A local energy with a node for a well between two plateaus

(a) A particle on the line has H = −d²/dx² + V with V = 36 tanh⁴x + 2 tanh³x (ħ²/2m = 1). E₀ < E₁ < … are its levels. Bound the excited level E₁.
(b) As in (a), with V = 60 tanh⁴x + 2 tanh³x.

Bounds are rounded outwards (lower ones down, upper ones up). Gaps and percentages come from the rounded numbers as printed.

(a) Put t = tanh x ∈ (−1, 1), so that t′ = 1 − t² and V = 36t⁴ + 2t³, which tends to 34 on the left and 38 on the right.

Let ξ = P exp(−∫W dx) have one node. States that vanish at ξ's node form a subspace of codimension one, on which Barta's argument works on each side, so E₁ ≥ inf U with U = Hξ/ξ = V + W′ − W² + (2WP′ − P″)/P. W is chosen to cancel the pole, and primes mean d/dx.

Take P = t + 1/40 and W = 7t/2 + 9/80. Then
  2WP′ − P″ = −9t³ − 9t²/40 + 9t + 9/40 = (9 − 9t²)(t + 1/40)
  V + W′ − W² = 36t⁴ + 2t³ − 63t²/4 − 63t/80 + 22319/6400
  U = 36t⁴ + 2t³ − 99t²/4 − 63t/80 + 79919/6400
  U − 8 = 36(t² + t/36 − 7/20)² + (19/45)(t − 63/608)² + 7083/97280 ≥ 0
so E₁ ≥ 8.

Upper bound. The eigenvalues of H on any two-dimensional subspace, its Ritz values, lie above E₀ and E₁ in turn. Take φ = sech⁴x and the orthogonal χ = tφ. Matrix elements are taken as (g, Hh) = ∫(g′h′ + Vgh). Averaging over the normalized φ², (n + 8)⟨tⁿ⁺¹⟩ = n⟨tⁿ⁻¹⟩, so ⟨t⟩ = 0, ⟨t²⟩ = 1/9, ⟨t³⟩ = 0, ⟨t⁴⟩ = 1/33, ⟨t⁵⟩ = 0 and ⟨t⁶⟩ = 5/429. Then
  (φ, Hφ) = ⟨36t⁴ + 2t³ + 16t²⟩ = 12/11 + 16/9 = 284/99
  (φ, Hχ) = ⟨36t⁵ + 2t⁴ + 20t³ − 4t⟩ = 2/33
  (χ, Hχ) = ⟨36t⁶ + 2t⁵ + 25t⁴ − 10t² + 1⟩ = 60/143 + 25/33 − 10/9 + 1 = 1372/1287
  ‖χ‖² = ⟨t²⟩ = 1/9
The Ritz values solve (E − 284/99)(E − 1372/143) = 4/121, so E₀ ≤ 8020/1287 − √((4328/1287)² + 4/121) < 2.87 and E₁ ≤ 8020/1287 + √((4328/1287)² + 4/121) < 9.60.

So 8.00 ≤ E₁ ≤ 9.60, a gap of 24% of the spacing E₁ − E₀ (6.65). Numerically (uncertified) E₁ ≈ 9.471. On the same scale the lower bound misses it by 22%, and the upper by 1.9%.

(b) Put t = tanh x ∈ (−1, 1), so that t′ = 1 − t² and V = 60t⁴ + 2t³, which tends to 58 on the left and 62 on the right.

Take P = t and W = 4t. Then
  2WP′ − P″ = 10t − 10t³ = (10 − 10t²)t
  V + W′ − W² = 60t⁴ + 2t³ − 20t² + 4
  U = 60t⁴ + 2t³ − 30t² + 14
  U − 79/8 = 60t⁴ + 2t³ − 30t² + 33/8 = (t − 1/2)²[60(t + 31/60)² + 1/12] + (9/10)(t + 1/3)² ≥ 0
so E₁ ≥ 79/8 > 9.87.

Upper bound. Take φ = sech⁵x and the orthogonal χ = tφ. Averaging over the normalized φ², (n + 10)⟨tⁿ⁺¹⟩ = n⟨tⁿ⁻¹⟩, so ⟨t⟩ = 0, ⟨t²⟩ = 1/11, ⟨t³⟩ = 0, ⟨t⁴⟩ = 3/143, ⟨t⁵⟩ = 0 and ⟨t⁶⟩ = 1/143. Then
  (φ, Hφ) = ⟨60t⁴ + 2t³ + 25t²⟩ = 180/143 + 25/11 = 505/143
  (φ, Hχ) = ⟨60t⁵ + 2t⁴ + 30t³ − 5t⟩ = 6/143
  (χ, Hχ) = ⟨60t⁶ + 2t⁵ + 36t⁴ − 12t² + 1⟩ = 60/143 + 108/143 − 12/11 + 1 = 155/143
  ‖χ‖² = ⟨t²⟩ = 1/11
The Ritz values solve (E − 505/143)(E − 155/13) = 36/1859, so E₀ ≤ 85/11 − √((600/143)² + 36/1859) < 3.53 and E₁ ≤ 85/11 + √((600/143)² + 36/1859) < 11.93.

So 9.87 ≤ E₁ ≤ 11.93, a gap of 25% of the spacing E₁ − E₀ (8.33). Numerically (uncertified) E₁ ≈ 11.796. On the same scale the lower bound misses it by 23%, and the upper by 1.6%.